The best order of 6 unequal parallel dipoles in a quartic well

6 classical particles move on the x axis: 2 of kind A (moment q = 1, trap energy 0.25x⁴), 3 of kind B (moment q = 3, trap energy 0.75x⁴) and 1 of kind C (moment q = 4, trap energy x⁴). A pair at distance r adds qq′/r³. Find the order in the ground state, and enclose its energy E₀.

Bounds, including the cost of other orders, are rounded outwards (lower ones down, upper ones up), and the closest rival's energy down and its slack up. Percentages come from the printed bounds.

In a fixed order each pair energy is convex in x′ − x, so it lies above its tangent at trial positions, a constant force 3qq′/r⁴. The particles then decouple. With G the net force on one from the others, minimizing qx⁴/4 − Gx gives E ≥ E_trial − Σ [qx⁴/4 − Gx + ¾(G⁴/q)^(1/3)] for that whole order. Take ABBCBA at −2.49, −1.604, −0.583, 0.514, 1.605, 2.491. For each later particle, a row gives the distance, the pair energy and the force on that particle.
A₁ | 0.886, 4.3134, 14.605 | 1.907, 0.43258, 0.681 | 3.004, 0.14756, 0.147 | 4.095, 0.04369, 0.032 | 4.981, 0.00809, 0.005
B₂ | 1.021, 8.45601, 24.846 | 2.118, 1.263, 1.789 | 3.209, 0.27235, 0.255 | 4.095, 0.04369, 0.032
B₃ | 1.097, 9.08995, 24.859 | 2.188, 0.85921, 1.178 | 3.074, 0.10328, 0.101
C₄ | 1.091, 9.24075, 25.41 | 1.977, 0.51765, 0.786
B₅ | 0.886, 4.3134, 14.605
particle | G | qx³ | slack
A₁ | −15.47 | −15.438 | 2.7×10⁻⁵
B₂ | −12.317 | −12.38 | 8.7×10⁻⁵
B₃ | −0.611 | −0.594 | 4.4×10⁻⁵
C₄ | 0.599 | 0.543 | 0.00048
B₅ | 12.27 | 12.404 | 0.00039
A₆ | 15.529 | 15.457 | 0.00014
The rows' pair energies sum to 4.94532 + 10.03505 + 10.05244 + 9.7584 + 4.3134, and the trap adds 29.33398. The minimum for ABBCBA is therefore in [68.4374, 68.4386].

trial for ABBCBA | lower | upper | gap/E₀
equal spacing 1 from −2.5, matched to the equilibrium | 52 | 71 | 28%
equilibrium rounded to 0.1 | 65.7 | 68.5 | 4.1%
equilibrium rounded to 0.01 | 68.32 | 68.45 | 0.19%
equilibrium rounded to 0.001 | 68.4374 | 68.4386 | 0.0018%

The closest rival, ABBBCA, taken at −2.499, −1.616, −0.6, 0.421, 1.508, 2.465, has the unbalanced forces −0.066, 0.147, −0.092, 0.013, 0.01, −0.016, so it can't go below its energy less its slack, 68.556 − 0.002 = 68.554. Certifying all 30 orders (up to reflection) at their equilibria, in interval arithmetic, took 0.06 s. The table has the lowest 14 and the highest two.
rank | order | spacings | E, at least
1 | ABBCBA | 0.89, 1.02, 1.10, 1.09, 0.89 | 68.4385
2 | ABBBCA | 0.88, 1.02, 1.02, 1.09, 0.96 | 68.556
3 | AACBBB | 0.67, 0.86, 1.08, 1.01, 1.03 | 71.09
4 | AABBCB | 0.66, 0.80, 1.01, 1.09, 1.10 | 71.36
5 | AABCBB | 0.66, 0.80, 1.08, 1.09, 1.03 | 71.42
6 | ABBACB | 0.88, 1.00, 0.79, 0.85, 1.09 | 71.74
7 | ABCABB | 0.88, 1.07, 0.85, 0.79, 1.02 | 71.77
8 | ABBCAB | 0.88, 1.01, 1.08, 0.85, 0.80 | 71.78
9 | ABACBB | 0.87, 0.79, 0.85, 1.07, 1.02 | 71.95
10 | ABCBAB | 0.88, 1.08, 1.08, 0.79, 0.80 | 71.99
11 | ACABBB | 0.95, 0.84, 0.79, 1.00, 1.02 | 72.05
12 | ABABCB | 0.87, 0.78, 0.78, 1.07, 1.09 | 72.13
13 | ACBBAB | 0.95, 1.07, 1.00, 0.78, 0.79 | 72.20
14 | ACBABB | 0.95, 1.06, 0.78, 0.78, 1.01 | 72.21
29 | BBAABC | 0.99, 0.75, 0.58, 0.76, 1.05 | 78.17
30 | BAABBC | 0.77, 0.59, 0.76, 0.98, 1.06 | 78.17
The first equilibrium's energy is at most 68.4386. So 68.4385 ≤ E₀ ≤ 68.4386, and the ground state is ABBCBA. Any inequivalent order costs at least 0.11 more, about 0.16% of E₀.